Making a bootstrap see the offset charge of a loop of four Josephson junctions

Superconducting islands 1, 2 and 3 and the ground, 0, are joined by the junctions 1–0 (area 0.75), 1–3, 2–0 and 2–3 (flux phase π). A junction of the default area, 1, has capacitance C and Josephson energy 1, in units of e²/2C. H = 4(n − g)ᵀc⁻¹(n − g) + V, where c is the capacitance matrix in units of C, nⱼ = −i ∂/∂φⱼ counts Cooper pairs, with no cut-off, the offset charges are g = (0.5, 0, 0.5), and
  V = −0.75 cos φ₁ − cos φ₂ − cos(φ₁ − φ₃) + cos(φ₂ − φ₃).
Bound the ground energy E₀.

Bounds, including those on the charging energy, ε and the shift, are rounded outwards (lower ones down, upper ones up). Gaps and percentages come from the printed numbers.

Here c = [1.75, 0, −1; 0, 2, −1; −1, −1, 2], so the charging energy at g = 0 is (48n₁² + 32n₁n₂ + 64n₁n₃ + 40n₂² + 56n₂n₃ + 56n₃²)/13. With the offsets it is (48n₁² + 32n₁n₂ + 64n₁n₃ + 40n₂² + 56n₂n₃ + 56n₃² − 80n₁ − 44n₂ − 88n₃ + 42)/13. With uⱼ = exp(iφⱼ), n − g has the same commutators as n, so squares alone can't prove more than the ground energy at g = 0. But charges are integers, which makes each of these products P nonnegative:
  n₁(n₁ − 1), n₂(n₂ − 1), n₃(n₃ − 1), (n₁ + n₂)(n₁ + n₂ − 1), (n₁ + n₃ − 1)(n₁ + n₃ − 2), (n₂ + n₃)(n₂ + n₃ − 1), (n₁ − n₃)(n₁ − n₃ − 1), (n₁ − n₂)(n₁ − n₂ − 1), (n₂ − n₃)(n₂ − n₃ + 1), (n₁ + n₂ + n₃ − 1)(n₁ + n₂ + n₃ − 2)

Subtracting
  1.3n₁(n₁ − 1) + 0.4n₃(n₃ − 1) + 0.4(n₂ + n₃)(n₂ + n₃ − 1)
leaves the charging energy (311n₁² + 320n₁n₂ + 640n₁n₃ + 348n₂² + 456n₂n₃ + 456n₃² − 631n₁ − 388n₂ − 776n₃ + 420)/130, which is at least 0.525 for all real n. Its offset can only raise the energy, so E₀ ≥ 0.525 + min ε, where ε is the local energy of any exp F under (311n₁² + 320n₁n₂ + 640n₁n₃ + 348n₂² + 456n₂n₃ + 456n₃²)/130 + V. Take
  F = 0.19 cos φ₁ + 0.27 cos φ₂ + 0.5 cos(φ₁ − φ₃) − 0.27 cos(φ₂ − φ₃)
  ∂₁F = −0.19 sin φ₁ − 0.5 sin(φ₁ − φ₃)
  ∂₂F = −0.27 sin φ₂ + 0.27 sin(φ₂ − φ₃)
  ∂₃F = 0.5 sin(φ₁ − φ₃) − 0.27 sin(φ₂ − φ₃)
  ε = (−937155 − 768200 cos φ₁ − 720800 cos φ₂ + 192060 cos φ₃ + 112271 cos 2φ₁ + 164160 cos(φ₁ + φ₂) − 1330000 cos(φ₁ − φ₃) + 19440 cos(φ₁ − φ₂) + 253692 cos 2φ₂ + 720800 cos(φ₂ − φ₃) − 17100 cos(2φ₁ − φ₃) − 19440 cos(φ₁ + φ₂ − φ₃) − 164160 cos(φ₁ − φ₂ + φ₃) + 183600 cos(φ₁ − φ₂ − φ₃) − 174960 cos(2φ₂ − φ₃) + 317500 cos(2φ₁ − 2φ₃) − 183600 cos(φ₁ + φ₂ − 2φ₃) + 253692 cos(2φ₂ − 2φ₃))/2600000
A sum of squares proves ε ≥ −1.13, so E₀ ≥ −0.605. On the charge states (0, −1, 1), (0, 0, 1), (0, 1, 0), (1, −1, 1), (1, 0, 0), (1, 1, 0),
  H = [38/13, −0.5, 0, −0.375, 0, 0; −0.5, 10/13, 0.5, 0, −0.5, 0; 0, 0.5, 38/13, 0, 0, −0.375; −0.375, 0, 0, 38/13, 0.5, 0; 0, −0.5, 0, 0.5, 10/13, −0.5; 0, 0, −0.375, 0, −0.5, 38/13],
and the vector (0.16, 1, −0.16, −0.16, 1, 0.16) gives E₀ ≤ 0.12.

Level L imposes ⟨O†O⟩ ≥ 0 on products of up to L of V's exponentials, or up to L − 1 and one charge, and ⟨O†PO⟩ ≥ 0 on products of up to L − 1. The duals are checked exactly. The gap is the distance to the best upper bound, relative to the shift E₀(g) − E₀(0) ≈ 0.406.

L | free moments | lower bound without P | with P | gap | seconds
1 | 38 | −0.82 | −0.54 | 1.1 | 0.04
2 | 340 | −0.5188 | −0.1198 | 0.036 | 8

A trial state with all |nⱼ| ≤ 9 gives E₀ ≤ −0.105. At g = 0, the last bound without P and a similar trial state put E₀(0) in [−0.5188, −0.5109], so the shift lies in [0.3911, 0.4138]. At level 2 the heaviest term with P is about 0.89 O†PO, with P = n₁(n₁ − 1) and O ≈ 1 − 0.1u₁ − 0.1u₁⁻¹ − 0.1u₁u₃⁻¹ − 0.1u₁⁻¹u₃, rounded to tenths and without any smaller terms.

kept at level 2 (selected cases) | lower bound | part of the full gain
no P | −0.5188 | 0%
only ⟨P⟩ ≥ 0 | −0.2583 | 65.3%
only single islands' P | −0.1429 | 94.2%
only P = n₁(n₁ − 1) | −0.1952 | 81.1%
only P = n₂(n₂ − 1) | −0.5188 | 0%
only P = n₃(n₃ − 1) | −0.2747 | 61.2%
only P = (n₁ + n₂)(n₁ + n₂ − 1) | −0.4285 | 22.6%
only P = (n₁ + n₃ − 1)(n₁ + n₃ − 2) | −0.5188 | 0%
only P = (n₂ + n₃)(n₂ + n₃ − 1) | −0.2747 | 61.2%
only P = (n₁ + n₂ + n₃ − 1)(n₁ + n₂ + n₃ − 2) | −0.5188 | 0%
everything | −0.1198 | 100%

The last optimum without P has ⟨n⟩ = g, and its least ⟨P⟩ is ⟨n₁(n₁ − 1)⟩ = −0.19, which no integer charge allows.

As the first offset varies, with the products P shifted to follow it:

g₁ | E₀, from level 2 and a trial state
0 | [0.196, 0.254]
0.1 | [0.123, 0.155]
0.2 | [0.013, 0.037]
0.3 | [−0.065, −0.045]
0.4 | [−0.108, −0.091]